Free energy of a spin-1/2 Heisenberg cluster on a bipyramid over an 8-gon

Quantum spins a, b, c, d, e, f, g, h, i, j of size 1/2 have H = ΣJ S·S′ = a·b + a·c + a·d + a·e + a·f + a·g + a·h + a·i + b·j + c·j + d·j + e·j + f·j + g·j + h·j + i·j + 2 (b·c + b·i + c·d + d·e + e·f + f·g + g·h + h·i). With ħ and Boltzmann's constant 1, bound F = −T ln Z at T = 1.

Bounds are rounded outwards (lower ones down, upper ones up), and the gaps between them come from the printed numbers.

There are 2¹⁰ = 1024 states. With X = S(S + 1) = 3/4, the means mₙ of Hⁿ over them are m₁ = 0, m₂ = ΣJ²XX′/3 = (16×(3/4)² + 8×4×(3/4)²)/3 = 9 and, with 16 triangles, m₃ = (2/3)ΣΠ(JX) − ΣJ³XX′/6 = (2/3)(16×27/32) − 45/6 = 3/2. Exact integer traces give the next ones as 447/2, 615/4, 33639/4, 12159.

Adding angular momenta, a·(b + c + d + e + f + g + h + i) ≥ −5/2, 2 c·(b + d) ≥ −2, 2 i·(b + h) ≥ −2, j·(b + c + d + e + f + g + h + i) ≥ −5/2, 2 e·(d + f) ≥ −2 and 2 g·(f + h) ≥ −2, so H ≥ −13. Parallel spins give the ceiling 8.

Z/1024 is the mean over the spectrum of φ(x) = exp(−x), whose derivatives alternate in sign. A Gauss, Radau or Lobatto rule replaces the spectrum by a few weighted nodes with the same first K moments. It fixes none, one or both of those two ends as nodes, and the others are the roots of an orthogonal polynomial. By Hermite's remainder it overestimates Z if it has a node at −13, and otherwise underestimates it.
K = 2: Radau gives (9/178) φ(−13) + (169/178) φ(9/13) ≈ 22369 + 0.5, so F ≥ −16.947.
   Radau gives (64/73) φ(−9/8) + (9/73) φ(8) ≈ 2.700 + 4×10⁻⁵, so F ≤ −7.924.
K = 3: Lobatto gives (46/2377) φ(−13) + 0.8945 φ(−93/190) + (139/1613) φ(8) ≈ 8562 + 1 + 3×10⁻⁵, so F ≥ −15.987.
   Gauss, from the roots of 6x² − x − 54, gives 0.51388 φ((1 − √1297)/12) + 0.4861 φ((1 + √1297)/12) ≈ 9.507 + 0.022, so F ≤ −9.185.
K = 4: Radau, from the roots of 1946x² − 2790x − 15807, gives 0.0048864 φ(−13) + 0.6081 φ(−2.222) + 0.3870 φ(3.656) ≈ 2161.8 + 5.6 + 0.01, so F ≥ −14.613.
   Radau, from the roots of 644x² + 1410x − 4089, gives 0.3415 φ(−3.842) + 0.6232 φ(1.653) + 0.03526 φ(8) ≈ 15.92 + 0.12 + 1×10⁻⁵, so F ≤ −9.706.
K = 5: Lobatto, from the roots of 172834x² + 195110x − 1187109, gives 0.0017413 φ(−13) + 0.4209 φ(−3.245) + 0.5490 φ(2.116) + 0.02834 φ(8) ≈ 770.4 + 10.8 + 0.1 + 1×10⁻⁵, so F ≥ −13.593.
   Gauss, from the roots of 1138x³ − 824x² − 28123x + 5709, gives 0.20455 φ(−4.7276) + 0.6357 φ(0.2021) + 0.1597 φ(5.250) ≈ 23.12 + 0.52 + 0.0008, so F ≤ −10.094.
K = 6: Radau, from the roots of x³ − 2.3157x² − 22.431x + 17.945, gives 0.0006127 φ(−13) + 0.2730 φ(−4.143) + 0.6076 φ(0.7600) + 0.1188 φ(5.699) ≈ 271.1 + 17.2 + 0.3 + 0.0004, so F ≥ −12.597.
   Radau, from the roots of x³ + 3.1218x² − 16.292x − 19.402, gives 0.12032 φ(−5.4561) + 0.5422 φ(−1.051) + 0.31936 φ(3.385) + 0.018137 φ(8) ≈ 28.18 + 1.55 + 0.01 + 6×10⁻⁶, so F ≤ −10.323.

Twenty traces took 1 s. Gaps are relative to −T ln 1024 − F, which is 3.60 at the last row's midpoint, and some odd K are skipped.
K | F ≥ | F ≤ | gap
6 | −12.597 | −10.323 | 63%
7 | −11.649 | −10.428 | 34%
8 | −11.096 | −10.495 | 17%
9 | −10.717 | −10.518 | 5.5%
10 | −10.602 | −10.530 | 2.0%
12 | −10.5408 | −10.5350 | 0.16%
14 | −10.53590 | −10.53552 | 0.011%
16 | −10.535574 | −10.535556 | 0.00050%
17 | −10.5355601 | −10.5355574 | 7.5×10⁻⁵%
For the lower bound at K = 6, the bond-by-bond floor −24 gives −19.787, and the floor −8.26 from a certified diagonalization gives −10.894.

The susceptibility has χT = tr M²e^(−H/T)/Z, with M = ΣSᶻ. The same rules bound that trace, on the spectrum weighted by M², and it is divided by the opposite bound on Z. The mean of M² over all states is ΣX/3 = 5/2, that of M²H is (2/9)ΣJXX′ = 4, and higher powers of H give 59/2, 481/4, 1867/2, 5344. With K = 12:
T | F ≥ | F ≤ | χT ≥ | χT ≤
4 | −28.823 | −28.822 | 1.694 | 1.695
2 | −15.950 | −15.949 | 1.186 | 1.187
1 | −10.541 | −10.535 | 0.662 | 0.672
1/2 | −9.77 | −8.68 | 0.03 | 6.03
1/4 | −11.36 | −8.03 | 1×10⁻⁷ | no useful bound